A moment hierarchy for spins 1/2 on a cage of 14 corner-sharing triangles

All 21 sites have spin s = 1/2. H = Σ J Sᵢ·Sⱼ over 42 bonds:
J = 1 on the path 1–2–…–21, 1–3, 1–13, 1–14, 2–6, 2–10, 3–5, 4–8, 4–20, 5–7, 6–10, 7–9, 8–20, 9–11, 11–18, 12–16, 12–18, 13–16, 14–21, 15–17, 15–21, 17–19, 19–21
It has 2,097,152 states and 12 site symmetries. Enclose its ground-state energy E₀.

Bounds are rounded outwards (lower ones down, upper ones up). Gaps and percentages come from the printed bounds.

Luttinger–Tisza. The matrix J has det(x − J) = (x + 2)⁸(x − 4)(x² − 2)(x² − x − 1)²(x² − 3x + 1)²(x² − 4x + 2). Its lowest eigenvalue is −2 (8-fold), so J + μ ⪰ 0 for μ = 2. Then H + ½Σ μSᵢ² is a sum of squares, and E₀ ≥ −½Σ μ s(s+1) = −½(21×2×0.75) ≥ −15.7500. With s² instead, unentangled states have ⟨H⟩ ≥ −5.2500.

Or split H into solvable pieces and their symmetry images, and add up the minima. S(A) sums the spins on the sites A:
  0.5 S(1,2,3)² ≥ 0.5×(1/2)×(3/2) = 0.375; likewise S(1,13,14)², S(4,8,20)², S(9,10,11)², S(11,12,18)² and S(19,20,21)²
  0.5 S(2,6,10)² ≥ 0.5×(1/2)×(3/2) = 0.375; likewise S(3,4,5)², S(7,8,9)², S(12,13,16)², S(14,15,21)² and S(17,18,19)²
  0.5 S(5,6,7)² ≥ 0.5×(1/2)×(3/2) = 0.375; likewise S(15,16,17)²
Subtract the squares' s(s+1) terms, 21×0.75 = 15.75. So E₀ ≥ 6×0.375 + 6×0.375 + 2×0.375 − 15.75 = −10.5. Luttinger–Tisza's optimum would make 0.5 S(2,6,10)² ≈ 0.00, below its minimum.

Singlets on 2–10, 3–4, 5–6, 7–9, 8–20, 11–18, 12–13, 14–21, 15–16, 17–19 give E₀ ≤ −10×0.75 = −7.5.

Matrix-product states of spin 1/2 keeping 10, 30, 100 and 300 multiplets (5 s) certify E₀ ≤ −9.1742, −9.2519, −9.2629 and −9.2633. From below, minimize ⟨H⟩ over moments that obey ⟨O†O⟩ ≥ 0 for O in a growing span of operators, and two commutator conditions that any ground state meets. Quadratics are Sᵢ·Sⱼ, Sᵢ×Sⱼ and the symmetric traceless tensors SᵢᵃSⱼᵇ. Gaps are relative to the best trial energy, −9.2633:
  the identity and the 21 spins, which is Luttinger–Tisza with the best μ (24 moments, <0.1 s): E₀ ≥ −15.7500, gap 70%
  + quadratics on the 42 bonds (243 moments, 0.1 s): E₀ ≥ −10.5001, gap 13%
  + quadratics on 114 pairs within distance 2 (1126 moments, 1 s): E₀ ≥ −10.2797, gap 11%
  + quadratics on all 210 pairs (1599 moments, 6 s): E₀ ≥ −10.1676, gap 9.8%
  + ⟨[H, Sᵢ·Sⱼ×Sₖ]⟩ = 0 (1599 moments, 7 s): E₀ ≥ −10.1548, gap 9.6%
  + ⟨[O†, [H, O]]⟩ ≥ 0 (1599 moments, 23 s): E₀ ≥ −10.0837, gap 8.9%
So −0.48018 ≤ E₀/21 ≤ −0.44110. Entanglement gains at least −5.25 + 9.2633 = 4.0133, and the enclosure's width, 0.8204, is 20% of that.

The quadratics gain 5.5824 in reaching −10.1676. That bound falls to −10.3097 (3% of the gain lost) without Sᵢ·Sⱼ, falls to −10.3763 (4% of the gain lost) without Sᵢ×Sⱼ and falls to −10.2195 (under 1% of the gain lost) without the tensors.

Uncertified mean ⟨Sᵢ·Sⱼ⟩ in the last relaxation (trial state in brackets), for 84 of the 210 pairs:
  distance 1: −0.231 (−0.199) on 12 pairs like 1–2, −0.259 (−0.278) on 6 pairs like 2–3, −0.250 (−0.266) on 12 pairs like 2–6, −0.221 (−0.126) on 6 pairs like 2–10, −0.240 (−0.210) on 6 pairs like 5–6
  distance 2: 0.052 (0.001) on 12 pairs like 1–4, 0.048 (0.053) on 12 pairs like 1–5
  distance 3: −0.086 (−0.055) on 6 pairs like 1–7
  distance 4: 0.026 (0.012) on 12 pairs like 2–17
The pieces' gap of 13% arises as the trial state's unrounded correlations give 0.5 S(1,2,3)² ≈ 0.45 against 0.375, 0.5 S(2,6,10)² ≈ 0.47 against 0.375 and 0.5 S(5,6,7)² ≈ 0.50 against 0.375.

With ⟨H⟩ at most the trial energy, quadratics and commutators certify that in any ground state ⟨Sᵢ·Sⱼ⟩, averaged over the 6 pairs like 2–10, is in [−0.56, 0.189], which leaves its sign open. Likewise S(S+1) ≤ 8.1, so the total spin is at most 3/2.